Solvable potentials from below for a sextic double well

A particle on the line has H = −d²/dx² + V with V = x⁶/2 − 4x³ + 9x (ħ²/2m = 1). E₀ < E₁ < … are its levels. Bound the first levels from below, each by its own solvable potential, and enclose the spacing E₁ − E₀.

Bounds are rounded outwards (lower ones down, upper ones up). Percentages and bounds on E₁ − E₀ come from the rounded numbers as printed.

By the min–max principle, V ≥ V₀ + C everywhere puts each level at least C above the matching level of V₀. The best V₀ can differ for each n.

Level n = 0. The harmonic potential V₀ = 16x²/9 + 64x/27 has levels eₙ = (4/3)(2n + 1) − 64/81. Since
  V − V₀ + 69/16 = x⁶/2 − 4x³ − 16x²/9 + 179x/27 + 69/16 = (x + 5/6)²[(x − 3/2)²[(1/2)(x + 2/3)² + 25/36] + (x − 211/108)² + 134/729] + (1/32)(x + 137/81)² + 82/6561 ≥ 0
min–max gives E₀ ≥ 44/81 − 69/16 = −4885/1296.

Level n = 1. With the same comparison to V₀ = 16x²/9 + 64x/27, min–max gives E₁ ≥ 260/81 − 69/16 = −1429/1296.

Level n = 2. The harmonic potential V₀ = 121x²/36 + 121x/54 has levels eₙ = (11/6)(2n + 1) − 121/324. Since
  V − V₀ + 19075/2916 = (x − 5/3)²[(x + 1)²[(1/2)(x + 2/3)² + 65/31] + (4/279)(x − 19/12)²] + 13x²/54 ≥ 0
min–max gives E₂ ≥ 2849/324 − 19075/2916 = 3283/1458.

Upper bounds. The eigenvalues of H on any two-dimensional subspace, its Ritz values, lie above E₀ and E₁ in turn. Take φ = e^(−3(x + 1/2)²/2) and the orthogonal χ = (x + 1/2)φ. Matrix elements are taken as (g, Hh) = ∫(g′h′ + Vgh). Averaging over the normalized φ², x is Gaussian with mean −1/2 and variance 1/6, so ⟨x⟩ = −1/2, ⟨x²⟩ = 5/12, ⟨x³⟩ = −3/8, ⟨x⁴⟩ = 19/48, ⟨x⁵⟩ = −43/96, ⟨x⁶⟩ = 319/576, ⟨x⁷⟩ = −835/1152 and ⟨x⁸⟩ = 6971/6912. Then
  (φ, Hφ) = ⟨x⁶/2 − 4x³ + 9x² + 18x + 9/4⟩ = 319/1152 + 3/2 + 15/4 − 9 + 9/4 = −1409/1152
  (φ, Hχ) = ⟨x⁷/2 + x⁶/4 − 4x⁴ + 7x³ + 45x²/2 + 33x/4 − 3/8⟩ = −835/2304 + 319/2304 − 19/12 − 21/8 + 75/8 − 33/8 − 3/8 = 85/192
  (χ, Hχ) = ⟨x⁸/2 + x⁷/2 + x⁶/8 − 4x⁵ + 5x⁴ + 26x³ + 33x²/2 + 3x/4 + 1/16⟩ = 6971/13824 − 835/2304 + 319/4608 + 43/24 + 95/48 − 39/4 + 55/8 − 3/8 + 1/16 = 5491/6912
  ‖χ‖² = ⟨x² + x + 1/4⟩ = 5/12 − 1/2 + 1/4 = 1/6
The Ritz values solve (E + 1409/1152)(E − 5491/1152) = 7225/6144, so E₀ ≤ 2041/1152 − √((575/192)² + 7225/6144) < −1.4 and E₁ ≤ 2041/1152 + √((575/192)² + 7225/6144) < 5.0.

So −3.8 ≤ E₀ ≤ −1.4 and −1.2 ≤ E₁ ≤ 5.0, which gives 0.2 ≤ E₁ − E₀ ≤ 8.8. Numerically (not certified) the levels are −1.52, 4.46 and 8.15, so the lower bounds −3.8, −1.2 and 2.2 miss by 38%, 95% and 99% of the first spacing.